Choosing moments to bound the energy of a C₁₃H₁₃ non-Kekulé triradical with one hexagon in the extended Hubbard model

The molecule is C₁₃H₁₃, with the SMILES [CH2]C(=C)c1cccc(C=C([CH2])[CH2])c1. Its 13 carbons, numbered in that order, have one π orbital each, and the 13 bonds are 1–2–3, 4–5–…–11, 2–4, 4–13, 8–13 and 10–12. The Hamiltonian is H = −t Σ hᵢⱼ + U Σ nᵢ↑nᵢ↓ + V Σ (nᵢ − 1)(nⱼ − 1), where hᵢⱼ = Σσ (c†ᵢσ cⱼσ + h.c.) hops along a bond. Here t = 1, U = 4 and V = 1 on the bonds, so energies are in units of t.

E₀ is the lowest energy of this finite lattice model with 13 π electrons. Which of 10 families of constraints raise a lower bound on it most cheaply?

Bounds are rounded outwards (lower ones down, upper ones up). Unless stated otherwise, gaps and percentages come from the printed numbers.

The Hückel levels are ±2.275, ±1.883, ±1.546, ±1.100, ±0.824 and 0 (three times), so 13 free electrons leave an open shell, with three in the three orbitals at 0, at a total of −15.26. With the interaction, the best determinant found gives E₀ ≤ −7.361, and a matrix-product state of bond dimension 200 gives E₀ ≤ −8.377. Their difference, 1.016, serves as the correlation energy.

A ground state chosen with total Sᶻ = ½ makes the matrix ⟨A†B⟩ positive semidefinite for A, B in any list of operators, and has ⟨A†(Σnᵢ − 13)⟩ = ⟨A†(Sᶻ − ½)⟩ = 0, so the least ⟨H⟩ under these conditions is a lower bound. The first list has 1, cᵢσ, nᵢ, nᵢ↑nᵢ↓, cᵢ↑cᵢ↓, the spins Sᵢ and their adjoints. Averaging over particle–hole conjugation and the four permutations of the atoms that preserve H leaves 476 unknown moments, and the bound is −15.256, which up to rounding is no better than dropping the interaction. No state has the optimal moments found. They make atom 2 empty, single and double with probabilities p₀ = 0.000, p₁ = 1.000 and p₂ = 0.000, for which Cauchy–Schwarz limits √(⟨h₁₂⟩² + ⟨h₂₃⟩² + ⟨h₂₄⟩²) to √(8p₁)(√p₀ + √p₂) = 0.00, yet they have √(1.324² + 1.324² + 0.697²) = 2.00.

At atom 2 the equations of motion are
  [c₂↑, H] = −c₁↑ − c₃↑ − c₄↑ + 4n₂↓c₂↑ + φc₂↑,
  [n₂↓c₂↑, H] = 4n₂↓c₂↑ + φn₂↓c₂↑ − (n₂↓c₁↑ − S⁻₂c₁↓ + c†₁↓c₂↑c₂↓) − (n₂↓c₃↑ − S⁻₂c₃↓ + c†₃↓c₂↑c₂↓) − (n₂↓c₄↑ − S⁻₂c₄↓ + c†₄↓c₂↑c₂↓),
where φ = (n₁ − 1) + (n₃ − 1) + (n₄ − 1) is the potential of the other atoms.
They suggest some of these 10 candidates, each taken together with adjoints, spin-rotated images and i ↔ j:
- Hubbard operators: nᵢ↓cᵢ↑ on the 13 atoms
- hops: Σσ c†ᵢσ cⱼσ on the 13 bonds
- triplet pairs: cᵢ↑cⱼ↑ on the 13 bonds
- spin-dressed electrons: Sᶻᵢcⱼ↑ + S⁻ᵢcⱼ↓ on the 13 bonds
- charge-dressed electrons: nᵢcⱼ↑ on the 13 bonds
- exchange operators: Sᵢ·Sⱼ on the 13 bonds
- spin-dressed Hubbard operators: Sᶻᵢ(nⱼ↓ − ½)cⱼ↑ + S⁻ᵢ(nⱼ↑ − ½)cⱼ↓ on the 13 bonds
- distant pair dressings: c†ₖ↓cᵢ↑cᵢ↓ on the 17 pairs i, k two bonds apart
- distant hops: c†ᵢσ cₖσ′ on the 17 pairs i, k two bonds apart
- three-site density matrices: ρ ⪰ 0 on the 17 connected triples

Each round tries every candidate left. The table gives the share of the remaining gap that it closes, and in brackets the moments that it adds. Of those that close at least 2% and a third of the round's largest share, the best per added moment is kept. A row ends when its family is kept, and too large means over 3500 moments. We stop after five rounds. Figures for sets whose bounds aren't printed use unrounded values.

candidate | round 1 | round 2 | round 3 | round 4 | round 5
Hubbard operators | 57% (169)
hops | 46% (338) | 31% (316) | <0.1% (316) | 0.4% (273) | 11% (230)
triplet pairs | 0% (237) | 0% (215) | 0% (215) | 0% (200) | 0% (157)
spin-dressed electrons | 0% (476) | 16% (645) | 45% (994)
charge-dressed electrons | 49% (448) | 64% (617)
exchange operators | 0% (259) | 0% (259) | 0% (259) | 0% (259) | 0% (188)
spin-dressed Hubbard operators | 0% (504) | 3% (645) | 25% (1065) | too large | too large
distant pair dressings | 1% (611) | 17% (841) | 11% (1309) | too large | too large
distant hops | 1% (1043) | 1% (1015) | 0% (955) | 16% (910) | too large
three-site density matrices | 63% (1300) | 53% (1224) | 28% (1067) | 38% (869)

round | added | moments | largest block | seconds for the kept set | E₀ ≥ | gap/correlation energy
1 | Hubbard operators | 645 | 22 | 0.5 | −11.331 | 291%
2 | charge-dressed electrons | 1262 | 44 | 1.9 | −9.442 | 105%
3 | spin-dressed electrons | 2256 | 66 | 10 | −8.959 | 57%
4 | three-site density matrices | 3125 | 66 | 25 | −8.740 | 36%
5 | hops | 3355 | 66 | 34 | −8.701 | 32%

The distant pair dressings work together with the Hubbard operators: they raise the bound by 0.043 in round 1, but by 0.492 in round 2. Once the charge-dressed electrons are in, the gain from three-site density matrices falls from 1.567 to 0.294. Leaving one family out of the final set multiplies its gap by 1.46 (Hubbard operators), 1.33 (charge-dressed electrons), 2.3 (spin-dressed electrons), 1.79 (three-site density matrices) and 1.12 (hops).

Here are some uncertified moments of the optima found, beside the symmetry-averaged trial state's. Spin correlations are left out where the energy needn't fix them yet.

moment | round 1 | round 2 | round 5 | trial state
⟨n₁↑n₁↓⟩ | 0.078 | 0.060 | 0.072 | 0.073
⟨n₂↑n₂↓⟩ | 0.180 | 0.154 | 0.149 | 0.147
⟨n₄↑n₄↓⟩ | 0.188 | 0.146 | 0.151 | 0.156
⟨n₅↑n₅↓⟩ | 0.149 | 0.119 | 0.129 | 0.137
⟨n₆↑n₆↓⟩ | 0.157 | 0.129 | 0.135 | 0.142
⟨h₁₂⟩ | 1.231 | 1.127 | 1.094 | 1.100
⟨h₂₄⟩ | 0.751 | 0.732 | 0.675 | 0.617
⟨h₄₅⟩ | 1.144 | 1.046 | 1.047 | 1.066
⟨h₄,₁₃⟩ | 1.215 | 1.097 | 1.120 | 1.125
⟨h₅₆⟩ | 1.231 | 1.136 | 1.137 | 1.134
⟨S₁·S₂⟩ | – | – | −0.322 | −0.325
⟨S₂·S₄⟩ | – | – | −0.114 | −0.091
⟨S₄·S₅⟩ | – | – | −0.255 | −0.252
⟨S₄·S₁₃⟩ | – | – | −0.280 | −0.278

The mean occupations per one-electron orbital, each rounded on its own, are:

level | round 1 | round 2 | round 5 | trial state
−2.275 | 1.984 | 1.960 | 1.919 | 1.915
−1.883 | 1.967 | 1.923 | 1.885 | 1.874
−1.546 | 1.950 | 1.881 | 1.858 | 1.850
−1.100 | 1.913 | 1.796 | 1.815 | 1.808
−0.824 | 1.870 | 1.706 | 1.754 | 1.762
0.000 | 1.000 | 1.000 | 1.000 | 1.000
0.824 | 0.130 | 0.294 | 0.246 | 0.238
1.100 | 0.087 | 0.204 | 0.185 | 0.192
1.546 | 0.050 | 0.120 | 0.142 | 0.150
1.883 | 0.033 | 0.077 | 0.115 | 0.126
2.275 | 0.016 | 0.040 | 0.081 | 0.085

With the multipliers checked in interval arithmetic, the families kept give −8.701 ≤ E₀ ≤ −8.377. For other values of V, here is the bracket with the first list and Hubbard operators, and the share of it that one more family closes. Families that would need 1800 moments or more in the original model are left out.

V | 0 | 0.5 | 2 | 4
E₀ ≤ | −7.155 | −7.718 | −10.234 | −23.268
E₀ ≥ | −8.415 | −9.702 | −16.143 | −32.857
hops | 0% | 21% | 37% | 32%
triplet pairs | 0% | 0% | 0% | 0%
spin-dressed electrons | 57% | 32% | 5% | 3%
charge-dressed electrons | 18% | 49% | 72% | 46%
exchange operators | 0% | 0% | 0% | 0%
spin-dressed Hubbard operators | 25% | 10% | 0.1% | 2%
distant pair dressings | 2% | 14% | 11% | 9%
distant hops | 0% | 0.4% | 3% | 2%